A waveguide of width 3 with one bulge

x | 0 | 2 | 6 | 8 | 9 | 11 | 17 | 19 | 21
ceiling | 3 | 1 | −1 | 1 | 0 | −1 | 2 | 1 | 0
floor | 0 | −2 | −3 | −2 | −2 | −3 | −3 | −2 | −3

Two hard walls run straight between these heights, and level beyond them. Bound the eigenvalues λₙ of −∇² below the continuum.

Bounds are rounded outwards (lower ones down, upper ones up), and all levels with the potential V are rounded down. Gaps and percentages come from the printed numbers.

The continuum's edge is π²/9 = 1.096623. A cross-section of width w costs at least V = π²/w², so the lowest level of −f″ + Vf is a lower bound. Trial states f(x) times the local transverse ground state instead see W = V + (π²(a² + ab + b²)/3 + (a − b)²/4)/w², where a and b are the floor's and ceiling's slopes. So every level of −f″ + Wf is an upper bound (Born–Huang).

x | w | a, b | Ww²
0 to 2 | 3 | −1, −1 | 2π² = 19.74
2 to 6 | 3 to 2 | −1/4, −1/2 | 55π²/48 + 1/64 = 11.32
6 to 8 | 2 to 3 | 1/2, 1 | 19π²/12 + 1/16 = 15.69
8 to 9 | 3 to 2 | 0, −1 | 4π²/3 + 1/4 = 13.41
9 to 11 | 2 | −1/2, −1/2 | 5π²/4 = 12.34
11 to 17 | 2 to 5 | 0, 1/2 | 13π²/12 + 1/16 = 10.75
17 to 19 | 5 to 3 | 1/2, −1/2 | 13π²/12 + 1/4 = 10.94
19 to 21 | 3 | −1/2, −1/2 | 5π²/4 = 12.34

At the energy edge − κ², the solution that decays on the left starts with f′/f = κ. By Sturm, a level lies lower exactly if f has a node or ends with f′/f < −κ. In unit steps, integrate with each step's least V at κ = 0.69, and with its largest W at κ = 0.46. The integration carries unrounded values.

to x | w there | least V | f′/f | largest W | f′/f
1 | 3 | 1.097 | 0.690 | 2.193 | 1.049
2 | 3 | 1.097 | 0.690 | 2.193 | 1.134
3 | 11/4 | 1.097 | 0.690 | 1.497 | 0.845
4 | 5/2 | 1.305 | 0.799 | 1.812 | 0.945
5 | 9/4 | 1.579 | 0.952 | 2.237 | 1.139
6 | 2 | 1.950 | 1.131 | 2.831 | 1.378
7 | 5/2 | 1.579 | 0.999 | 3.922 | 1.730
8 | 3 | 1.097 | 0.757 | 2.510 | 1.305
9 | 2 | 1.097 | 0.706 | 3.352 | 1.558
10 | 2 | 2.467 | 1.303 | 3.084 | 1.487
11 | 2 | 2.467 | 1.355 | 3.084 | 1.483
12 | 5/2 | 1.579 | 1.025 | 2.689 | 1.352
13 | 3 | 1.097 | 0.761 | 1.721 | 0.973
14 | 7/2 | 0.806 | 0.545 | 1.195 | 0.666
15 | 4 | 0.617 | 0.350 | 0.878 | 0.395
16 | 9/2 | 0.487 | 0.154 | 0.672 | 0.116
17 | 5 | 0.395 | −0.077 | 0.531 | −0.253
18 | 4 | 0.395 | −0.351 | 0.684 | −0.643
19 | 3 | 0.617 | −0.547 | 1.216 | −0.822
20 | 3 | 1.097 | −0.255 | 1.371 | −1.389
21 | 3 | 1.097 | 0.202 | 1.371 | node

The first ends above −0.69 with no node, so no level is below 0.6205. The second has a node, so λ₁ ≤ 0.8851. These and finer steps give these levels, where with V only the first is a bound:

step | levels with V | with W
1 | 0.6297, 1.0636 | 0.8807
1/4 | 0.6821 | 0.7881
1/32 | 0.7004 | 0.7661

Cutting off a lead 1.5 widths down with a Robin wall of coefficient κ leaves a tail that costs at least its threshold minus κ². So λₙ is at least the smaller of that and the cut region's n-th level, which finite elements bound by Lehmann–Goerisch. The same functions, with tails that decay at the rate κ, give upper bounds. Binding is the edge minus the upper bound.

n | κ | lower | upper | binding/edge | gap/binding
1 | 0.5888 | 0.749779 | 0.749781 | 31.6% | 0.00058%

Neumann cuts at x = 0 and 21 leave level 2 at or above 1.228, so exactly one level lies below the edge. Of the binding energy of λ₁, in steps of 1/32, V gives 114%, and W gives 95%.